The vorticity at which a superconducting disc nucleates in a non-uniform field

The linearized Ginzburg–Landau operator H = (−i∇ − A)² acts on the continuum disc r < 1, with ∂ψ/∂r = 0 at r = 1. The field is B = 10 + 12r², so A_φ = 5r + 3r³. Which angular factor e^(imφ) has the lowest level E, and what is E?

Bounds are rounded outwards (lower ones down, upper ones up). Gaps come from the printed numbers.

The enclosed flux is Φ = 5r² + 3r⁴ quanta, and sector m has the potential (m − Φ)²/r². Since 0 ≤ Φ ≤ 8, any m < 0 or m > 8 has a higher potential everywhere than the nearer of those two, and can't be lowest. Put x = r² and write the radial function as r^|m| f(x). For f > 0 obeying the boundary conditions, a sector's lowest level lies within the range of Hf/f (Barta). When its numerator and denominator are expanded in x^j(1 − x)^(n − j), with n the larger degree, Hf/f is a weighted mean of the ratios of their coefficients. Numerical solutions suggest separating the sectors at 9.21.

m = 4: Hf = −4x f″ − 20f′ − (40 − x − 30x² − 9x³)f, with f′(1) = −2f(1).
  f = 187 − 460x + 478x² − 226x³ + 5x⁴ + 50x⁵ − 24x⁶ + 4x⁷, f′ = −460 + 956x − 678x² + 20x³ + 250x⁴ − 144x⁵ + 28x⁶,
  Hf/f = (1720 − 4357x + 5014x² − 3239x³ + 774x⁴ + 1287x⁵ − 2106x⁶ + 1361x⁷ − 266x⁸ − 96x⁹ + 36x¹⁰)/(187 − 460x + 478x² − 226x³ + 5x⁴ + 50x⁵ − 24x⁶ + 4x⁷).
The ratios are 1720/187 ≈ 9.20, 12843/1410 ≈ 9.11, 43201/4753 ≈ 9.09, 86421/9478 ≈ 9.12, 113705/12437 ≈ 9.14, 103154/11266 ≈ 9.16, 65772/7161 ≈ 9.18, 29118/3166 ≈ 9.20, 8582/936 ≈ 9.17, 1536/168 ≈ 9.14, 128/14 ≈ 9.14, all below 9.21.

m = 0: Hf = −4x f″ − 4f′ + (25x + 30x² + 9x³)f, with f′(1) = 0.
  f = 14 − 39x + 45x² − 25x³ + 6x⁴, f′ = −39 + 90x − 75x² + 24x³,
  Hf/f = (156 − 370x + 345x² − 303x³ + 374x⁴ − 195x⁵ − 45x⁶ + 54x⁷)/(14 − 39x + 45x² − 25x³ + 6x⁴).
The ratios are 156/14 ≈ 11.14, 722/59 ≈ 12.24, 1401/105 ≈ 13.34, 1332/105 ≈ 12.69, 672/66 ≈ 10.18, 285/27 ≈ 10.56, 72/7 ≈ 10.29, 16/1 ≈ 16.00, all above 9.21.

m = 1: Hf = −4x f″ − 8f′ − (10 − 19x − 30x² − 9x³)f, with f′(1) = −½f(1).
  f = 24 − 62x + 67x² − 35x³ + 8x⁴, f′ = −62 + 134x − 105x² + 32x³,
  Hf/f = (256 − 532x + 552x² − 661x³ + 707x⁴ − 295x⁵ − 75x⁶ + 72x⁷)/(24 − 62x + 67x² − 35x³ + 8x⁴).
The ratios are 256/24 ≈ 10.67, 1260/106 ≈ 11.89, 2736/199 ≈ 13.75, 3079/210 ≈ 14.66, 1903/138 ≈ 13.79, 776/58 ≈ 13.38, 172/15 ≈ 11.47, 24/2 ≈ 12.00, all above 9.21.

m = 2: Hf = −4x f″ − 12f′ − (20 − 13x − 30x² − 9x³)f, with f′(1) = −f(1).
  f = 11 − 27x + 28x² − 14x³ + 3x⁴, f′ = −27 + 56x − 42x² + 12x³,
  Hf/f = (104 − 213x + 259x² − 355x³ + 355x⁴ − 129x⁵ − 36x⁶ + 27x⁷)/(11 − 27x + 28x² − 14x³ + 3x⁴).
The ratios are 104/11 ≈ 9.45, 515/50 ≈ 10.30, 1165/97 ≈ 12.01, 1385/106 ≈ 13.07, 905/72 ≈ 12.57, 385/31 ≈ 12.42, 96/8 ≈ 12.00, 12/1 ≈ 12.00, all above 9.21.

m = 3: Hf = −4x f″ − 16f′ − (30 − 7x − 30x² − 9x³)f, with f′(1) = −(3/2)f(1).
  f = 24 − 60x + 65x² − 36x³ + 10x⁴ − x⁵, f′ = −60 + 130x − 108x² + 40x³ − 5x⁴,
  Hf/f = (240 − 632x + 942x² − 1169x³ + 1018x⁴ − 395x⁵ − 31x⁶ + 60x⁷ − 9x⁸)/(24 − 60x + 65x² − 36x³ + 10x⁴ − x⁵).
The ratios are 240/24 ≈ 10.00, 1288/132 ≈ 9.76, 3238/317 ≈ 10.21, 4651/438 ≈ 10.62, 3983/385 ≈ 10.35, 2147/223 ≈ 9.63, 780/84 ≈ 9.29, 188/19 ≈ 9.89, 24/2 ≈ 12.00, all above 9.21.

m = 5: Hf = −4x f″ − 24f′ − (50 + 5x − 30x² − 9x³)f, with f′(1) = −(5/2)f(1).
  f = 187 − 462x + 474x² − 215x³ − 6x⁴ + 55x⁵ − 25x⁶ + 4x⁷, f′ = −462 + 948x − 645x² − 24x³ + 275x⁴ − 150x⁵ + 28x⁶,
  Hf/f = (1738 − 4379x + 4860x² − 2933x³ + 437x⁴ + 1696x⁵ − 2484x⁶ + 1521x⁷ − 275x⁸ − 105x⁹ + 36x¹⁰)/(187 − 462x + 474x² − 215x³ − 6x⁴ + 55x⁵ − 25x⁶ + 4x⁷).
The ratios are 1738/187 ≈ 9.294, 13001/1408 ≈ 9.234, 43659/4731 ≈ 9.228, 86863/9385 ≈ 9.256, 113130/12223 ≈ 9.256, 101107/10960 ≈ 9.225, 63322/6873 ≈ 9.213, 27514/2985 ≈ 9.217, 7952/862 ≈ 9.225, 1392/150 ≈ 9.280, 112/12 ≈ 9.333, all above 9.21.

m = 6: Hf = −4x f″ − 28f′ − (60 + 11x − 30x² − 9x³)f, with f′(1) = −3f(1).
  f = 19 − 49x + 54x² − 31x³ + 9x⁴ − x⁵, f′ = −49 + 108x − 93x² + 36x³ − 5x⁴,
  Hf/f = (232 − 725x + 1217x² − 1473x³ + 1200x⁴ − 483x⁵ + 2x⁶ + 51x⁷ − 9x⁸)/(19 − 49x + 54x² − 31x³ + 9x⁴ − x⁵).
The ratios are 232/19 ≈ 12.21, 1131/103 ≈ 10.98, 2638/243 ≈ 10.86, 3596/328 ≈ 10.96, 2955/279 ≈ 10.59, 1544/154 ≈ 10.03, 549/54 ≈ 10.17, 124/11 ≈ 11.27, 12/1 ≈ 12.00, all above 9.21.

m = 7: Hf = −4x f″ − 32f′ − (70 + 17x − 30x² − 9x³)f, with f′(1) = −(7/2)f(1).
  f = 47 − 123x + 132x² − 68x³ + 14x⁴, f′ = −123 + 264x − 204x² + 56x³,
  Hf/f = (646 − 1693x + 2421x² − 3215x³ + 3029x⁴ − 1090x⁵ − 192x⁶ + 126x⁷)/(47 − 123x + 132x² − 68x³ + 14x⁴).
The ratios are 646/47 ≈ 13.74, 2829/206 ≈ 13.73, 5829/381 ≈ 15.30, 6105/392 ≈ 15.57, 3129/247 ≈ 12.67, 1088/96 ≈ 11.33, 324/21 ≈ 15.43, 32/2 ≈ 16.00, all above 9.21.

m = 8: Hf = −4x f″ − 36f′ − (80 + 23x − 30x² − 9x³)f, with f′(1) = −4f(1).
  f = 25 − 62x + 61x² − 28x³ + 5x⁴, f′ = −62 + 122x − 84x² + 20x³,
  Hf/f = (232 − 495x + 992x² − 1758x³ + 1516x⁴ − 406x⁵ − 102x⁶ + 45x⁷)/(25 − 62x + 61x² − 28x³ + 5x⁴).
The ratios are 232/25 ≈ 9.28, 1129/113 ≈ 9.99, 2894/214 ≈ 13.52, 3897/222 ≈ 17.55, 2624/138 ≈ 19.01, 961/52 ≈ 18.48, 216/11 ≈ 19.64, 24/1 ≈ 24.00, all above 9.21.

So the ground state has m = 4. Polynomials fitted to flatten Hf/f about the numerical energies, checked exactly, for it and for m = 5, which lies about 0.0973 higher:
degree | E ≥ | E ≤ | m = 5 level ≥ | ≤ | E's gap/splitting | seconds
3 | 4.9 | 12.6 | 4.6 | 13.2 | 79 | 0.01
4 | 8.99 | 9.32 | 9.07 | 9.43 | 3.4 | 0.02
6 | 9.139 | 9.169 | 9.235 | 9.268 | 0.31 | 0.03
8 | 9.15397 | 9.15430 | 9.25124 | 9.25166 | 0.0034 | 0.02
11 | 9.15413576 | 9.15413616 | 9.25145106 | 9.25145157 | 4.1e-6 | 0.03

The candidate sectors' lowest levels are about 11.708 (m = 0), 12.406 (m = 1), 11.673 (m = 2), 10.211 (m = 3), 9.15414 (m = 4), 9.25145 (m = 5), 10.897 (m = 6), 14.298 (m = 7) and 19.568 (m = 8). The commutator bound H ≥ B would claim 10, which is false here: it omits a boundary term.

The lowest sector as B is scaled:
factor | m | lower | upper
0.3 | 0 | 2.0711 | 2.0712
0.55 | 2 | 4.3110 | 4.3111
0.85 | 4 | 7.5732 | 7.5733
1 | 4 | 9.1541 | 9.1542
1.1 | 5 | 10.1204 | 10.1205